A Delsarte–Yudin test of the axes through the roots of A₄ as a ground state of 1/r⁶ on ℝP³

N = 10 undirected axes in ℝ⁴ act as classical particles. Two at an angle θ have the distance r = sin θ. (As unit quaternions they are orientations of a rigid body, and θ is half the rotation angle.) The energy E sums 1/r⁶ over all 45 pairs, and E₀ is its minimum. The candidate is the axes through the roots of A₄, normalized.

Bounds are rounded outwards (lower ones down, upper ones up). Unlike other decimals, differences from a bound (also as percentages) use its printed value.

The Coxeter number is 5, so there are 4 × 5 roots. Each has its negative, 2 × 5 − 4 = 6 roots at 60°, as many at 120°, and the rest at 90°. Opposite points share an axis, so the counts at ± each inner product are added and halved.

With t = cos²θ, a pair has f(t) = 1/(1 − t)³. The zonal polynomials of ℝP³ are P₁ = (4t − 1)/3, P₂ = (16t² − 12t + 1)/5, P₃ = (64t³ − 80t² + 24t − 1)/7, … Decimals are calculated from unrounded values, and then rounded.
t | partners n | f | P₁ | P₂ | P₃
0 | 3 | 1 | −1/3 | 1/5 | −1/7
1/4 | 6 | 64/27 | 0 | −1/5 | 1/7
So E/N = ½ Σ n f = 155/18. The candidate's structure factors S_k = 1 + Σ n P_k are S₁ = 0, S₂ = 2/5, S₃ = 10/7, so it's a 1-design. Any configuration's S_k are sums of squares, and for h = Σ c_k P_k,
2E/N = 10c₀ − h(1) + Σ n (f − h) + Σ_(k≥1) c_k S_k.
A bound needs h ≤ f and c₁, c₂, … ≥ 0.

Interpolating f at its own 0, 1/4, 1/4 gives Newton coefficients 1, 148/27, 16, and h = 91/27 + (91/9) P₁ + 5 P₂. It proves E₀/N ≥ 7.611, and misses the candidate by (c₂S₂)/2 ≈ 1.00.

With S₁ = 0 the 9 partners have the mean t = 1/6, so Jensen's inequality suggests a tangent there. At t = 1/6, f = 216/125 and f′ = 3888/625, so the tangent is h = 1404/625 + (2916/625) P₁. The slack f − h = (36/625)(t − 1/6)²(193 − 276t + 108t²)/(1 − t)³ is nonnegative on [0, 1). Hence E₀/N ≥ (10c₀ − h(1))/2 = (10 × 1404/625 − 864/125)/2, and
7.776 ≤ E₀/N ≤ 8.612.

These bounds differ by 0.836, which is 9.7% of the upper bound. Of the slack, 55.5% comes from t = 0 and 44.5% from t = 1/4. The candidate is not a ground state: numerical descent reaches a verified E/N ≤ 7.899, which is below the candidate's E/N by 0.712, or 85% of the gap. So 7.776 ≤ E₀/N ≤ 7.899.